Ternary alloy on the honeycomb lattice: how to share the energy among clusters

The infinite honeycomb lattice consists of the integer points (x, y) with x − y not divisible by 3, with metric R² = x² + xy + y². Each site holds an atom X, Y or Z. An X or Y has the energy −μ, and a pair of them has V, labelled by its symmetry class and species. Z has no energy.

class | R² | example | pairs per site
1 | 1 | (1,0) to (0,1) | 3/2
3 | 4 | (−1,0) to (1,0) | 3/2

Bound the ground-state energy per site, E₀, for (V₁_XX, V₁_YY, V₁_XY, V₃_XX, V₃_YY, V₃_XY, μ_X, μ_Y) = (5, 3, −2, −1, 1, 1, 5, 2), (5, −1, 1, 1, 2, −2, 2, 4) and (8, −3, 7, 3, 5, −6, 7, 10).

With θ and P the fractions of sites and of ordered pairs that hold those species, the energy per site is E = (3/2)V₁_XX P₁_XX + (3/2)V₁_YY P₁_YY + 3V₁_XY P₁_XY + (3/2)V₃_XX P₃_XX + (3/2)V₃_YY P₃_YY + 3V₃_XY P₃_XY − μ_X θ_X − μ_Y θ_Y. If a cluster's energy ε averages to E over its symmetry images, then E₀ ≥ min ε. Equal shares divide each coefficient by the number of such terms in the cluster. Optimized shares, from a linear program, move weight between terms that are congruent under the lattice's symmetries. Consistent marginals also allow differences of congruent products that are not in H, which average to zero too. Every bound is checked exactly on all states. The clusters need not be nested, and a site's letter also stands for its value.

sites | cluster | terms in θ_X, θ_Y, P₁_XX, P₁_YY, P₁_XY, P₃_XX, P₃_YY, P₃_XY | states up to symmetry
4 | a (0,−1), b (−1,0), c (1,0), d (0,1) | 4, 4, 2, 2, 4, 2, 2, 4 | 27
6 | a (1,0), b (2,0), c (0,1), d (2,1), e (0,2), f (1,2) | 6, 6, 6, 6, 12, 3, 3, 6 | 92
7 | a (1,−1), b (−1,0), c (1,0), d (2,0), e (−1,1), f (0,2), g (1,2) | 7, 7, 4, 4, 8, 4, 4, 8 | 1134

The 4-site cluster can be checked by hand. The table below lists its states up to symmetry, with their sums of the terms in θ_X, θ_Y, P₁_XX, P₁_YY, P₁_XY, P₃_XX, P₃_YY, P₃_XY, and their energies.
For (5, 3, −2, −1, 1, 1, 5, 2), equal shares for (θ_X, θ_Y, P₁_XX, P₁_YY, P₁_XY, P₃_XX, P₃_YY, P₃_XY) are (−5/4, −1/2, 15/4, 9/4, −3/2, −3/4, 3/4, 3/4), which gives ε₁ ≥ −13/2.
For (5, −1, 1, 1, 2, −2, 2, 4), equal shares are (−1/2, −1, 15/4, −3/4, 3/4, 3/4, 3/2, −3/2), which gives ε₂ ≥ −19/4.
For (8, −3, 7, 3, 5, −6, 7, 10), equal shares are (−7/4, −5/2, 6, −9/4, 21/4, 9/4, 15/4, −9/2), which gives ε₃ ≥ −55/4.

abcd | sums of its terms | 4ε₁ | 4ε₂ | 4ε₃
ZZZZ | 0, 0, 0, 0, 0, 0, 0, 0 | 0 | 0 | 0
ZZZX | 1, 0, 0, 0, 0, 0, 0, 0 | −5 | −2 | −7
ZZZY | 0, 1, 0, 0, 0, 0, 0, 0 | −2 | −4 | −10
ZZXX | 2, 0, 1, 0, 0, 0, 0, 0 | 5 | 11 | 10
ZZXY | 1, 1, 0, 0, 1, 0, 0, 0 | −13 | −3 | 4
ZZYY | 0, 2, 0, 1, 0, 0, 0, 0 | 5 | −11 | −29
ZXZX | 2, 0, 0, 0, 0, 0, 0, 0 | −10 | −4 | −14
ZXZY | 1, 1, 0, 0, 0, 0, 0, 0 | −7 | −6 | −17
ZXXZ | 2, 0, 0, 0, 0, 1, 0, 0 | −13 | −1 | −5
ZXXX | 3, 0, 1, 0, 0, 1, 0, 0 | −3 | 12 | 12
ZXXY | 2, 1, 0, 0, 1, 1, 0, 0 | −21 | −2 | 6
ZXYZ | 1, 1, 0, 0, 0, 0, 0, 1 | −4 | −12 | −35
ZXYX | 2, 1, 0, 0, 1, 0, 0, 1 | −15 | −11 | −21
ZXYY | 1, 2, 0, 1, 0, 0, 0, 1 | 3 | −19 | −54
ZYZY | 0, 2, 0, 0, 0, 0, 0, 0 | −4 | −8 | −20
ZYXX | 2, 1, 1, 0, 0, 0, 0, 1 | 6 | 1 | −18
ZYXY | 1, 2, 0, 0, 1, 0, 0, 1 | −12 | −13 | −24
ZYYZ | 0, 2, 0, 0, 0, 0, 1, 0 | −1 | −2 | −5
ZYYX | 1, 2, 0, 0, 1, 0, 1, 0 | −12 | −1 | 9
ZYYY | 0, 3, 0, 1, 0, 0, 1, 0 | 6 | −9 | −24
XXXX | 4, 0, 2, 0, 0, 2, 0, 0 | 4 | 28 | 38
XXXY | 3, 1, 1, 0, 1, 1, 0, 1 | −8 | 5 | 5
XXYY | 2, 2, 1, 1, 0, 0, 0, 2 | 16 | −12 | −55
XYXY | 2, 2, 0, 0, 2, 0, 0, 2 | −20 | −18 | −28
XYYX | 2, 2, 0, 0, 2, 1, 1, 0 | −26 | 3 | 32
XYYY | 1, 3, 0, 1, 1, 0, 1, 1 | −2 | −14 | −28
YYYY | 0, 4, 0, 2, 0, 0, 2, 0 | 16 | −10 | −28

For (5, 3, −2, −1, 1, 1, 5, 2), take species Y where x − y ≡ 2 mod 3; otherwise species X (2-site cell). Its moments (θ_X, θ_Y, P₁_XX, P₁_YY, P₁_XY, P₃_XX, P₃_YY, P₃_XY) are (1/2, 1/2, 0, 0, 1/2, 0, 0, 1/2), so E₀ ≤ −5. The table gives a lowest state of each cluster under equal shares, and its lower bounds. Gaps, in brackets, are relative to the ordering energy (a uniformly random configuration’s energy minus this one’s), −4/3 + 5 = 11/3. An entry “same” repeats the bound to its left.

sites | lowest state | equal | optimized | marginals
4 | XYYX | −13/2 (41%) | same | same
6 | XYYXXY | −5 | same | same
7 | XYYXXXY | −47/7 (47%) | −13/2 (41%) | −5

So E₀ = −5. On 7 sites equal shares pick XYYXXXY, which, averaged over the cluster's symmetries, gives ⟨aʸcˣ⟩ = 0 but ⟨bʸeˣ⟩ = 1 (aˣ is 1 if a holds X, and otherwise 0), although these are congruent. On 7 sites optimized shares still allow XYYXXXY (1/2) and YXXYYYX (1/2), which give ⟨aˣbʸ⟩ = 1/2 but ⟨eʸfˣ⟩ = 0.

For (5, −1, 1, 1, 2, −2, 2, 4), take species Z at (1,0); species X at (2,0), (0,1), (3,1); otherwise species Y, with periods (2,2), (−2,4) (8-site 2×2 cell). Its moments are (3/8, 1/2, 0, 1/4, 1/4, 0, 0, 3/8), so E₀ ≤ −37/8. Gaps, in brackets, are relative to the ordering energy, −7/6 + 37/8 = 83/24.

sites | lowest state | equal | optimized | marginals
4 | ZXYY | −19/4 (3.6%) | same | same
6 | ZXXYYY | −14/3 (1.2%) | same | same
7 | XYZXYYY | −143/28 (14%) | −19/4 (3.6%) | −14/3 (1.2%)

So −14/3 ≤ E₀ ≤ −37/8. On 7 sites equal shares pick XYZXYYY, which gives ⟨aʸcʸ⟩ = 0 but ⟨bʸeʸ⟩ = 1. On 7 sites optimized shares still allow ZYXZYYY (1/4), XYZXYYY (1/4) and YZYYXZX (1/2), which give ⟨aʸbˣfʸ⟩ = 0 but ⟨aˣbʸfʸ⟩ = 1/4.

For (8, −3, 7, 3, 5, −6, 7, 10), take species Y where x − y ≡ 1, 2 mod 6; otherwise species X (4-site cell). Its moments are (1/2, 1/2, 1/3, 1/3, 1/6, 0, 0, 1/2), so E₀ ≤ −23/2. Gaps, in brackets, are relative to the ordering energy, −19/6 + 23/2 = 25/3.

sites | lowest state | equal | optimized | marginals
4 | XXYY | −55/4 (27%) | same | same
6 | XXXYYY | −23/2 | same | same
7 | XYZXYYY | −405/28 (36%) | −55/4 (27%) | −23/2

So E₀ = −23/2. On 7 sites equal shares pick XYZXYYY, which gives ⟨bʸcˣ⟩ = 0 but ⟨aˣeʸ⟩ = 1. On 7 sites optimized shares still allow XYXXYYY (1/2) and YXYYXXX (1/2), which give ⟨aʸfʸ⟩ = 0 but ⟨bʸfʸ⟩ = 1/2.

The linear programs for the two largest clusters took 0.04 s on 6 sites and 0.4 s on 7 sites.